Two strictly correlated electrons in a dot of 7 squares

In the continuous plane, the density ρ is constant on unit squares, listed with their lowest corners: A (0,0) 0.4, B (1,0) 0.4, C (2,0) 0.35, D (3,0) 0.35, E (0,1) 0.2, F (1,1) 0.15, G (2,1) 0.15. Pairs at distance d repel with w = 1/√(d² + 1). V is the least mean repulsion of any plan, a joint distribution of the 2 positions with density ρ.

Bounds on V are rounded outwards (lower ones down, upper ones up), and the constant κ is rounded up. Gaps come from the printed numbers.

With ∫rρ = (3.6, 1.5) and ∫r²ρ ≈ 10.63, the mean d² of a pair is at most about 2(10.63 − 15.21/2) = 6.05, which would need a fixed centre of mass. As w is falling and convex in d², V ≥ 0.376.

A plan on cell centres becomes a continuous one, with the same distances, when all particles slide together across their cells. This one gives V ≤ 0.460:
probability | cells | d² | repulsion, rounded
0.15 | AC | 4 | 0.447
0.1 | AD | 9 | 0.316
0.15 | AG | 5 | 0.408
0.25 | BD | 4 | 0.447
0.15 | BF | 1 | 0.707
0.2 | CE | 5 | 0.408

For a lower bound, take any plan and round each coordinate up or down at random, independently and without bias, to a mesh of spacing h. That adds a variance of h²/6 on average, so if w″ ≤ κ the repulsion rises by at most κh²/6 for each pair and axis, or κh²/3 in all. Here w″ peaks at d² = 1.5, and κ = 0.203 suffices. Whatever the plan, each cell's weight goes equally to its corners, giving node occupations m. So for any potential u on the nodes, the rounded plan costs at least the mesh bound, Σmu + min(repulsion − Σu), minimized over all their configurations. For h = 1, with an optimal u rounded:
y = 0, x = 0, 1, 2, 3, 4: m = 0.1, 0.2, 0.1875, 0.175, 0.0875; u = 0, 0.131, 0.182, 0.107, 0
y = 1, x = 0, 1, 2, 3, 4: m = 0.15, 0.2875, 0.2625, 0.2125, 0.0875; u = 0.039, 0.15, 0.257, 0.126, 0.015
y = 2, x = 0, 1, 2, 3: m = 0.05, 0.0875, 0.075, 0.0375; u = 0, 0.075, 0.114, 0.051
Rounded down, Σmu is 0.2406 and the minimum is 0.1512, with particles at (2, 0) and (2, 2).

Finer meshes, with upper bounds from sliding plans across cells of side h (the best of which stands for V in gap/V), give
h | nodes | mesh bound | κh²/3, rounded up | V ≥ | V ≤ | gap/V | time
1 | 14 | 0.391 | 0.068 | 0.323 | 0.460 | 33% | 0.01 s
1/2 | 41 | 0.406 | 0.017 | 0.389 | 0.426 | 8.9% | 0.02 s
1/3 | 82 | 0.4111 | 0.0076 | 0.4035 | 0.4184 | 3.6% | 0.03 s
1/4 | 137 | 0.4127 | 0.0043 | 0.4084 | 0.4165 | 2.0% | 0.06 s
1/6 | 289 | 0.4135 | 0.0019 | 0.4116 | 0.4154 | 0.92% | 0.2 s
1/8 | 497 | 0.41387 | 0.00106 | 0.41281 | 0.41495 | 0.52% | 0.4 s

Averages over the finest plan (uncertified):
one electron in | its partner's position | distance
A, around (0.5, 0.5) | (2.6, 0.8) | 2.2
B, around (1.5, 0.5) | (2.5, 1.1) | 2.2
C, around (2.5, 0.5) | (0.5, 1.0) | 2.2
D, around (3.5, 0.5) | (1.2, 0.8) | 2.4
E, around (0.5, 1.5) | (2.3, 0.3) | 2.2
F, around (1.5, 1.5) | (2.2, 0.1) | 2.0
G, around (2.5, 1.5) | (1.0, 0.2) | 2.1